How much charge puts PN²¹⁺'s 1sσ level at −200?

An electron in ℝ³ has H = −½Δ − λ(15/r_A + 7/r_B) in atomic units, with A and B fixed 0.2 apart. 1sσ is the lowest level with axial angular momentum 0. We enclose the coupling λ at which its energy is −200.

Bounds are rounded outwards (lower ones down, upper ones up), and the denominator ⟨P·WP⟩ is rounded down. Gaps come from the printed bounds.

Put ξ = (r_A+r_B)/0.2, η = (r_B−r_A)/0.2 and ψ = e^(−2ξ)P(ξ,η). Times 2r_Ar_B, the equation becomes LP = λWP, with W = 4.4ξ + 1.6η ≥ 2.8 and
LP = −(ξ²−1)(P_ξξ − 4P_ξ) − 2ξ(P_ξ − 2P) − (1−η²)(P_ηη − 4P) + 2ηP_η.
L is symmetric for the weight e^(−4ξ), under which ξ and η are independent, with ⟨ξ⟩ = 5/4, ⟨ξ²⟩ = 13/8, ⟨ξ³⟩ = 71/32, ⟨ξ⁴⟩ = 103/32, ⟨η²⟩ = 1/3, ⟨η⁴⟩ = 1/5, ⟨η⁶⟩ = 1/7, ⟨η⁸⟩ = 1/9, ⟨η¹⁰⟩ = 1/11 and ⟨η¹²⟩ = 1/13.

λ is the lowest eigenvalue of this problem, and Temple's bound needs a floor ρ under the second. The values of 1/λ are the eigenvalues of the attraction relative to −½Δ + 200. For one charge Z they are (1/20)Z times 1 (once), 1/2, 1/3, …, from hydrogen's levels at m = 0. By Weyl's inequality, the sum's second is at most A's second plus B's first. So 1/λ₂ ≤ (3/4)(1/2) + (7/20)(1), and ρ = 40/29 will do. Adding the two top ones already gives λ ≥ 10/11.

L acts as
L(1) = 4 + 4ξ − 4η²,
L(η) = 6η + 4ξη − 4η³,
L(η²) = −2 + 10η² + 4ξη² − 4η⁴,
L(η³) = −6η + 16η³ + 4ξη³ − 4η⁵,
L(ξη⁴) = −12ξη² − 4η⁴ + 22ξη⁴ + 8ξ²η⁴ − 4ξη⁶,
so P = 4 + 5η + 5η² + 3η³ + ξη⁴ has LP = 6 + 16ξ + 12η + 20ξη + 34η² + 8ξη² + 28η³ + 12ξη³ − 24η⁴ + 22ξη⁴ − 12η⁵ + 8ξ²η⁴ − 4ξη⁶ and WP = 17.6ξ + 6.4η + 22ξη + 8η² + 22ξη² + 8η³ + 13.2ξη³ + 4.8η⁴ + 4.4ξ²η⁴ + 1.6ξη⁵.
Then ⟨P·LP⟩/⟨P·WP⟩ ≈ 418.723/353.538, the mean, is between 1.1843 and 1.1844, so λ ≤ 1.1844. The residual f = LP − 1.18WP is
6 − 4.768ξ + 4.448η − 5.96ξη + 24.56η² − 17.96ξη² + 18.56η³ − 3.576ξη³ − 29.664η⁴ + 22ξη⁴ − 12η⁵ + 2.808ξ²η⁴ − 1.888ξη⁵ − 4ξη⁶.
Averaged over η, f² is about 110.48 − 183.07ξ + 85.072ξ² − 8.0787ξ³ + 0.87610ξ⁴, and its exact coefficients give ⟨f²⟩ ≤ 4.78. The variance is at most ⟨f²/W⟩/⟨P·WP⟩, and W ≥ 2.8 puts that under 4.78/(2.8×353.538) ≤ 0.00483. Temple's bound, mean − variance/(ρ − mean), is λ ≥ 1.1843 − 0.00483/(40/29 − 1.1844) ≥ 1.159.

Goerisch's device recovers what W ≥ 2.8 wastes: for any polynomial w, ⟨f²/W⟩ ≤ 2⟨fw⟩ − ⟨Ww²⟩ + ⟨(f−Ww)²⟩/2.8. From 1.71 at w = 0, the best w of degrees (0,1) in ξ and η gives 1.63 (λ ≥ 1.1606), (1,2) gives 0.928 (λ ≥ 1.1708), (1,4) gives 0.817 (λ ≥ 1.1724), (2,6) gives 0.712 (λ ≥ 1.1739) and (4,8) gives 0.705 (λ ≥ 1.1740).

At w = 0, dropping any term but the 4 from 4 + 5η + 5η² + 3η³ + ξη⁴ leaves [0.23, 1.28] without 5η, [0.47, 1.23] without 5η², [0.95, 1.21] without 3η³ and [1.121, 1.187] without ξη⁴.

Lehmann's method maximizes Temple's bound over all P of given degrees in ξ and η, still with ρ = 40/29. The small w has the same degrees as P, and the large w, which the gap refers to, one more in ξ and two more in η. Each row raises whichever degree turns out to help more.
degrees | λ ≥ (small w) | λ ≥ (large w) | λ ≤ | gap/λ | time
(0,0) | none | none | 1.394 | – | 1 ms
(0,1) | 0.060 | 0.625 | 1.253 | 53% | 2 ms
(0,2) | 1.010 | 1.092 | 1.194 | 8.6% | 3 ms
(0,3) | 1.136 | 1.161 | 1.186 | 2.1% | 4 ms
(0,4) | 1.158 | 1.173 | 1.185 | 1.0% | 6 ms
(1,4) | 1.1807 | 1.1817 | 1.1829 | 0.10% | 20 ms
(1,5) | 1.18227 | 1.18259 | 1.18284 | 0.021% | 30 ms
(2,5) | 1.182714 | 1.182763 | 1.182820 | 0.0048% | 50 ms
(2,6) | 1.182792 | 1.182807 | 1.182818 | 0.00093% | 70 ms

By scaling, charges 15 and 7 at the distance 0.2λ have the energy (−200)/λ². By the virial theorem, distance times energy falls as they part, so PN²¹⁺ at 0.2 has 1sσ above (−200)/1.182807 ≥ −169.1.